Free energy of the three-state Potts antiferromagnet in a field on the trillium lattice

The infinite trillium lattice has sites A, B, C and D in each cell (x,y,z). The bonds are A–B, A–B(0,1,0), A–C, A–C(0,0,−1), A–D(0,1,−1), A–D(1,1,−1), B–C, B–C(−1,0,0), B–D, B–D(0,0,−1), C–D(1,0,0), C–D(1,1,0) and their translates, where a bare letter means cell 0. Each site has a colour a, b or c. δᵢⱼ is 1 for equal colours, uᵢ is 1 for colour a, and both are otherwise 0. The Boltzmann weight has a factor (3/5)^δᵢⱼ for each bond and (2/3)^uᵢ for each site. Z sums these weights on a box of N sites with free boundaries. Bound p = lim (ln Z)/N, which is −βf per site.

Bounds are rounded outwards (lower ones down, upper ones up). Gaps and percentages come from the printed numbers.

Give the states a, b, c independent probabilities (2/7, 5/14, 5/14) on every site. By Gibbs–Bogoliubov, p is at least any state's entropy plus its mean log weight, here 1.09337 + (99/98) ln(3/5) + (2/7) ln(2/3), so p ≥ 0.4614.

Order the sites by z, then y, then x, then letter, and write the weight as a product of one factor W per site, which depends on that site and on a few earlier ones, its shield. Summing over the last site turns its W into a number R(shield), and so on backwards, so each site multiplies Z by between min R and max R. Moving a positive factor from some sites in one W to their translates in another leaves p unchanged, and can make R more even. Each site is numbered 0, and its shield 1, 2, … is the first k of its list, but always includes those before the semicolon, with which it interacts.
A: D(1,1,−1), D(0,1,−1), C(0,0,−1); C(−1,0,0), A(0,−1,0), D(0,0,−1), C(0,−1,0), D(0,2,−1)
B: A, C(−1,0,0), A(0,−1,0), D(0,0,−1); C(−1,−1,0), C(0,−1,0), A(1,−1,0), D(1,0,−1)
C: B, A; C(0,−1,0), A(1,−1,0), D(1,0,−1), D(1,1,−1), C(−1,0,0), C(1,−1,0)
D: B, C(−1,0,0), C(−1,−1,0); C(0,−1,0), D(−1,0,0), C, D(0,−1,0), D(−1,−1,0)
Shield states are listed up to exchanging b and c.

With nothing moved, only the sites that interact with site 0 matter.
A: W = (3/5)^(δ₀₁ + δ₀₂ + δ₀₃) · (2/3)^u₀, so R(aaa) = 18/125 + 2 = 268/125, R(aab) = R(aba) = R(baa) = 6/25 + 3/5 + 1 = 46/25, R(abb) = R(bab) = R(bba) = 2/5 + 9/25 + 1 = 44/25, R(abc) = R(bac) = R(bca) = 2/5 + 2×3/5 = 8/5, R(bbb) = 2/3 + 27/125 + 1 = 706/375, R(bbc) = R(bcb) = R(bcc) = 2/3 + 9/25 + 3/5 = 122/75.
B: W = (3/5)^(δ₀₁ + δ₀₂ + δ₀₃ + δ₀₄) · (2/3)^u₀. The 41 sums run from R(abbc) = 0.400 + 0.360 + 0.600 = 1.360 to R(aaaa) = 0.086 + 2 = 2.086.
C: W = (3/5)^(δ₀₁ + δ₀₂) · (2/3)^u₀, so R(aa) = 6/25 + 2 = 56/25, R(ab) = R(ba) = 2/5 + 3/5 + 1 = 2, R(bb) = 2/3 + 9/25 + 1 = 152/75, R(bc) = 2/3 + 2×3/5 = 28/15.
D: W = (3/5)^(δ₀₁ + δ₀₂ + δ₀₃) · (2/3)^u₀, so R(aaa) = 18/125 + 2 = 268/125, R(aab) = R(aba) = R(baa) = 6/25 + 3/5 + 1 = 46/25, R(abb) = R(bab) = R(bba) = 2/5 + 9/25 + 1 = 44/25, R(abc) = R(bac) = R(bca) = 2/5 + 2×3/5 = 8/5, R(bbb) = 2/3 + 27/125 + 1 = 706/375, R(bbc) = R(bcb) = R(bcc) = 2/3 + 9/25 + 3/5 = 122/75.
Hence, rounding outwards, 8/5 × 1.360 × 28/15 × 8/5 ≤ e^(4p) ≤ 268/125 × 2.087 × 56/25 × 268/125, and 0.467 ≤ p ≤ 0.767.

At k = 2, move factors from 1,3 of A to 0,3 of D; 3,4 of B to 0,2 of A; 1,2 of C to 0,1 of B; 1,2 of D to 0,2 of B; 2 of A to 0 of D; 4 of B to 0 of D; 2 of C to 0 of A and 1 of C to 0 of B.
A: W = (3/5)^(δ₀₁ + δ₀₂ + δ₀₃) · (2/3)^u₀ · (9/10)^δ₁₃ · (12/11)^δ₀₂ · (10/11)^u₂ · (16/15)^u₀, so R(aaa) = 1.773, R(aab) = R(baa) = 1.708, R(aba) = 1.719, R(abb) = R(bba) = 0.4267 + 0.3927 + 1 ≈ 1.819, R(abc) = R(bca) = 1.681, R(bab) = 0.381 + 0.295 + 0.818 = 1.494, R(bac) = 1.514, R(bbb) = 1.752, R(bbc) = R(bcc) = 1.704, R(bcb) = 1.553.
B: W = (3/5)^(δ₀₁ + δ₀₂ + δ₀₃ + δ₀₄) · (2/3)^u₀ · (11/12)^δ₃₄ · (13/12)^δ₀₁ · (8/7)^δ₀₂ · (10/11)^u₄ · (16/15)^u₀. The 41 sums run from R(bcaa) = 0.213 + 0.542 + 0.571 = 1.326 to R(aaab) = 0.190 + 0.600 + 1 = 1.790.
C: W = (3/5)^(δ₀₁ + δ₀₂) · (2/3)^u₀ · (12/13)^δ₁₂ · (15/16)^(u₁ + u₂), so R(aa) = 81/416 + 2×675/832 = 189/104, R(ab) = R(ba) = 3/8 + 9/16 + 15/16 = 15/8, R(bb) = 8/13 + 108/325 + 12/13 = 608/325, R(bc) = 2/3 + 2×3/5 = 28/15.
D: W = (3/5)^(δ₀₁ + δ₀₂ + δ₀₃) · (2/3)^u₀ · (10/9)^δ₀₃ · (7/8)^δ₁₂ · (11/10)^(2u₀), so R(aaa) = 1.919, R(aab) = 1.712, R(aba) = R(baa) = 0.323 + 0.600 + 1 = 1.923, R(abb) = R(bab) = 1.884, R(abc) = R(bac) = 1.751, R(bba) = 1.661, R(bbb) = 1.791, R(bbc) = 0.706 + 0.315 + 0.583 = 1.604, R(bca) = 1.738, R(bcb) = R(bcc) = 1.807.
Hence, rounding outwards, 1.493 × 1.326 × 189/104 × 1.604 ≤ e^(4p) ≤ 1.820 × 1.791 × 15/8 × 1.923, and 0.438 ≤ p ≤ 0.617.

Next, arbitrary moved factors are optimized for each side separately, the lower one by a local search. The upper bound is then the Markov entropy decomposition, which replaces the entropy per site by that of a site given its shield. Gaps are relative to Δ = p − 0.4526, the gain over uniformly random states, which is 0.0819 at the midpoint of the best bounds.
k | shield states | p ≥ | p ≤ | gap/Δ | time
2 | 74 | 0.493 | 0.575 | 100% | 0.2 s
3 | 83 | 0.498 | 0.575 | 94% | 0.2 s
4 | 164 | 0.504 | 0.570 | 81% | 0.2 s
5 | 488 | 0.519 | 0.552 | 40% | 0.4 s
6 | 1,460 | 0.525 | 0.545 | 24% | 1 s
7 | 4,376 | 0.525 | 0.544 | 23% | 5 s
8 | 13,124 | 0.527 | 0.542 | 18% | 21 s

The Bethe approximation, 0.5429, lies 1.1% of Δ above the best upper bound. At k = 5, the upper bound is 0.767 with nothing moved, 0.676 with one-site factors, 0.556 with pairs and 0.552 with triples, as with all factors.

The local distribution that attains the k = 8 upper bound has, uncertified, ⟨δᵢⱼ⟩ = 0.236 and ⟨uᵢ⟩ = 0.291, against 0.337 and 0.286 in the product state. With the weight (2/3)^(uᵢ) changed to w^(uᵢ), w = 1/2 gives p ≤ 0.463 and w = 8/9 gives p ≤ 0.630. As p is convex in ln w, with slope ⟨uᵢ⟩, chords to p ≥ 0.527 prove 0.22 ≤ ⟨uᵢ⟩ ≤ 0.36, averaged over sites.